Stacking of close-packed layers, with J₁, J₂, J₃, J₄, K and L

An infinite stack of close-packed layers has each layer in position A, B or C, unlike the one below. Let σᵢ = +1 if the step to layer i is A→B, B→C or C→A, and −1 otherwise. The energy is the sum over i of w = −J₁σᵢ₋₁σᵢ − J₂σᵢ₋₂σᵢ − J₃σᵢ₋₃σᵢ − J₄σᵢ₋₄σᵢ − Kσᵢ₋₄σᵢ₋₃σᵢ₋₁σᵢ − Lσᵢ₋₅σᵢ₋₃σᵢ₋₂σᵢ. Bound the least energy per layer, E₀, over all sequences, for (J₁, J₂, J₃, J₄, K, L) = (−3, −1, −5, −1, −4, −2), (6, −5, −1, −2, −2, −4) and (4, −9, −6, −2, −7, −5).

Call a layer h if its two neighbours have the same position, and c otherwise. Then σ changes sign exactly at the h layers, so the letters fix every term. A sequence is a walk v → v′ on 16 states, the last four symbols, and w(x) is the cost of appending x. For any function u, u(v′) − u(v) telescopes, so E₀ ≥ min [w + u(v′) − u(v)] over all steps. Any cycle's mean cost is an upper bound, and the best u reaches the minimum mean cycle.

For (−3, −1, −5, −1, −4, −2), no step is cheaper than appending h to cccc, so E₀ ≥ −3 − 1 − 5 − 1 − 4 − 2 = −16.

v | w(c) | w(h)
cccc | 16 | −16
ccch | −2 | 2
cchc | 4 | −4
cchh | 10 | −10
chcc | 2 | −2
chch | −4 | 4
chhc | −6 | 6
chhh | 4 | −4
hccc | 12 | −12
hcch | 2 | −2
hchc | 0 | 0
hchh | 14 | −14
hhcc | 6 | −6
hhch | −8 | 8
hhhc | −2 | 2
hhhh | 0 | 0

Write the state as abde, with c = +1 and h = −1. A linear program finds the best polynomial u of each degree.
Karp's algorithm finds the cycle (cchhhh) = 18R, which gives E₀ ≤ −4. Gaps are relative to the full range of the energy per layer, from the minimum to the maximum mean cycle, 20.
Degree 1, 4 coefficients: u = (3a − 2d − 5e)/2 gives E₀ ≥ −11, a gap of 35%.
Degree 2, 10 coefficients: u = (ab + 3ad + 2bd + 5be − 3a − 18b − 31d − 38e − 29ae)/14 gives E₀ ≥ −50/7, a gap of 16%.
Degree 3, 14 coefficients: u = (−3b − 3d − 3e − 3ae − 2de − 3abd − 6bde)/2 gives E₀ ≥ −4. Then no excess Δ = w + u(v′) − u(v) + 4 is negative:

v | u | Δ(c) | Δ(h)
cccc | −23/2 | 20 | 2
ccch | 5/2 | 2 | 4
cchc | 5/2 | 6 | 0
cchh | 1/2 | 10 | 0
chcc | 1/2 | 0 | 4
chch | 5/2 | 0 | 0
chhc | −7/2 | 2 | 10
chhh | 13/2 | 4 | 0
hccc | −11/2 | 10 | 0
hcch | 5/2 | 6 | 0
hchc | 5/2 | 2 | 4
hchh | −11/2 | 20 | 2
hhcc | 1/2 | 4 | 0
hhch | −7/2 | 2 | 10
hhhc | 5/2 | 0 | 0
hhhh | 13/2 | 0 | 4

Δ vanishes along hhhh → hhhc → hhcc → hcch → cchh → chhh → hhhh, which repeats (cchhhh), the polytype 18R with layers ABCACACABCBCBCABAB, so E₀ = (J₁ − J₂ + J₃ − J₄ + K + L)/3 = −4. No other cycle ties. A cheapest fault, …(cchhhh) h (cchhhh)…, pays 4 on hhhh → hhhh. Now vary J₃ alone. As E₀ is concave, certificates at the crossings and limits (not shown) prove the whole table.

a ground state | E₀ | range
(h) = 2H | 5 + J₃ | J₃ ≤ −11
(cchhhh) = 18R | (J₃ − 7)/3 | −11 ≤ J₃ ≤ −13/5
(chchhhh) = 14H | (−25 − J₃)/7 | −13/5 ≤ J₃ ≤ −1/2
(chchhh) = 6H | (−11 − J₃)/3 | −1/2 ≤ J₃ ≤ 7
(chhh) = 8H | (−5 − J₃)/2 | 7 ≤ J₃ ≤ 41/3
(chh) = 9R | (13 − 3J₃)/3 | J₃ ≥ 41/3

For (6, −5, −1, −2, −2, −4), no step is cheaper than appending c to hhhh, so E₀ ≥ −6 − 5 + 1 − 2 − 2 − 4 = −18.

v | w(c) | w(h)
cccc | 8 | −8
ccch | −16 | 16
cchc | 2 | −2
cchh | −10 | 10
chcc | −8 | 8
chch | −8 | 8
chhc | −6 | 6
chhh | −10 | 10
hccc | 0 | 0
hcch | −8 | 8
hchc | −6 | 6
hchh | −2 | 2
hhcc | 0 | 0
hhch | −16 | 16
hhhc | 2 | −2
hhhh | −18 | 18

Karp's algorithm finds the cycle (cccchch) = 7H, which gives E₀ ≤ −48/7. Gaps are relative to the full range, 174/7.
Degree 1, 4 coefficients: u = 5e/2 gives E₀ ≥ −13, a gap of 25%.
Degree 2, 10 coefficients: u = (109a + 42b + 94d + 213e − 68ab − 113ad − 90ae − 89bd − 25be − 120de)/46 gives E₀ ≥ −162/23, a gap of 0.75%.
Degree 3, 14 coefficients: u = (4a + 37b + 41d + 53e − 13ab − 2ae − 22bd − 5be − 54de − 37abd)/14 gives E₀ ≥ −48/7. Then no excess Δ = w + u(v′) − u(v) + 48/7 is negative:

v | u | Δ(c) | Δ(h)
cccc | 1/7 | 104/7 | 0
ccch | 9/7 | 0 | 124/7
cchc | 73/7 | 30/7 | 0
cchh | −27/7 | 0 | 30/7
chcc | 41/7 | 0 | 116/7
chch | 39/7 | 0 | 8/7
chhc | −5/7 | 0 | 78/7
chhh | −115/7 | 110/7 | 136/7
hccc | 7 | 0 | 8/7
hcch | 53/7 | 12/7 | 24/7
hchc | 47/7 | 0 | 82/7
hchh | −57/7 | 86/7 | 4/7
hhcc | −11/7 | 108/7 | 16
hhch | −17/7 | 0 | 120/7
hhhc | 17/7 | 34/7 | 0
hhhh | −97/7 | 36/7 | 174/7

Δ vanishes along chch → hchc → chcc → hccc → cccc → ccch → cchc → chch, which repeats (cccchch), the polytype 7H with layers ABCABCB, so E₀ = (J₂ + J₃ + J₄ + K + 5L − 3J₁)/7 = −48/7. No other cycle ties. A cheapest fault, …(cccchch) ccchch (cccchch)…, pays 8/7 on hccc → ccch. Now vary K alone.

a ground state | E₀ | range
(ch) = 4H | 1 + K | K ≤ −21/2
(ccchch) = 18R | (K − 18)/3 | −21/2 ≤ K ≤ −3
(cccchch) = 7H | (K − 46)/7 | −3 ≤ K ≤ 1/2
(cccch) = 10H | (−32 − K)/5 | 1/2 ≤ K ≤ 19/3
(cch) = 6H | (−4 − 3K)/3 | K ≥ 19/3

For (4, −9, −6, −2, −7, −5), no step is cheaper than appending c to hhch, so E₀ ≥ −4 − 9 − 6 + 2 − 7 − 5 = −29.

v | w(c) | w(h)
cccc | 25 | −25
ccch | −19 | 19
cchc | 9 | −9
cchh | −3 | 3
chcc | −3 | 3
chch | −19 | 19
chhc | −11 | 11
chhh | −11 | 11
hccc | 15 | −15
hcch | −9 | 9
hchc | −1 | 1
hchh | 7 | −7
hhcc | 7 | −7
hhch | −29 | 29
hhhc | −1 | 1
hhhh | −21 | 21

Karp's algorithm finds the cycle (ccchch) = 18R, which gives E₀ ≤ −11. Gaps are relative to the full range, 36.
Degree 1, 4 coefficients: u = 4b − e gives E₀ ≥ −23, a gap of 33%.
Degree 2, 10 coefficients: u = (13a + 16b + 29e − 22ab − 22ad − 32ae − 43bd − 30be − 44de)/9 gives E₀ ≥ −107/9, a gap of 2.5%.
Degree 3, 14 coefficients: u = (2a + 2b + 8e − 5ab − 4ad − 7ae − 9bd − 8be − 11de + 2abe + 2ade)/2 gives E₀ ≥ −11. Then no excess Δ = w + u(v′) − u(v) + 11 is negative:

v | u | Δ(c) | Δ(h)
cccc | −14 | 36 | 0
ccch | 0 | 0 | 34
cchc | 8 | 16 | 0
cchh | 4 | 12 | 2
chcc | 4 | 0 | 14
chch | 6 | 0 | 20
chhc | 8 | 0 | 10
chhh | −8 | 16 | 0
hccc | −4 | 16 | 0
hcch | 4 | 6 | 20
hchc | 14 | 0 | 4
hchh | −4 | 30 | 0
hhcc | 8 | 6 | 0
hhch | −4 | 0 | 40
hhhc | 8 | 10 | 0
hhhh | −30 | 28 | 32

Δ vanishes along chch → hchc → chcc → hccc → ccch → cchc → chch, which repeats (ccchch), the polytype 18R with layers ABCABACABCACBCABCB, so E₀ = (J₂ + J₃ + J₄ + K + L − J₁)/3 = −11. No other cycle ties. A cheapest fault, …(ccchch) ch (ccchch)…, pays 4 on hchc → chch. Now vary J₃ alone.

a ground state | E₀ | range
(cch) = 6H | 7 + J₃ | J₃ ≤ −26
(cchch) = 15R | (3J₃ − 17)/5 | −26 ≤ J₃ ≤ −21
(ccchch) = 18R | (J₃ − 27)/3 | −21 ≤ J₃ ≤ 0
(ch) = 4H | −9 | 0 ≤ J₃ ≤ 8
(chchhh) = 6H | (−19 − J₃)/3 | 8 ≤ J₃ ≤ 17
(chchh) = 10H | (−9 − 3J₃)/5 | 17 ≤ J₃ ≤ 86/3
(chh) = 9R | (29 − 3J₃)/3 | J₃ ≥ 86/3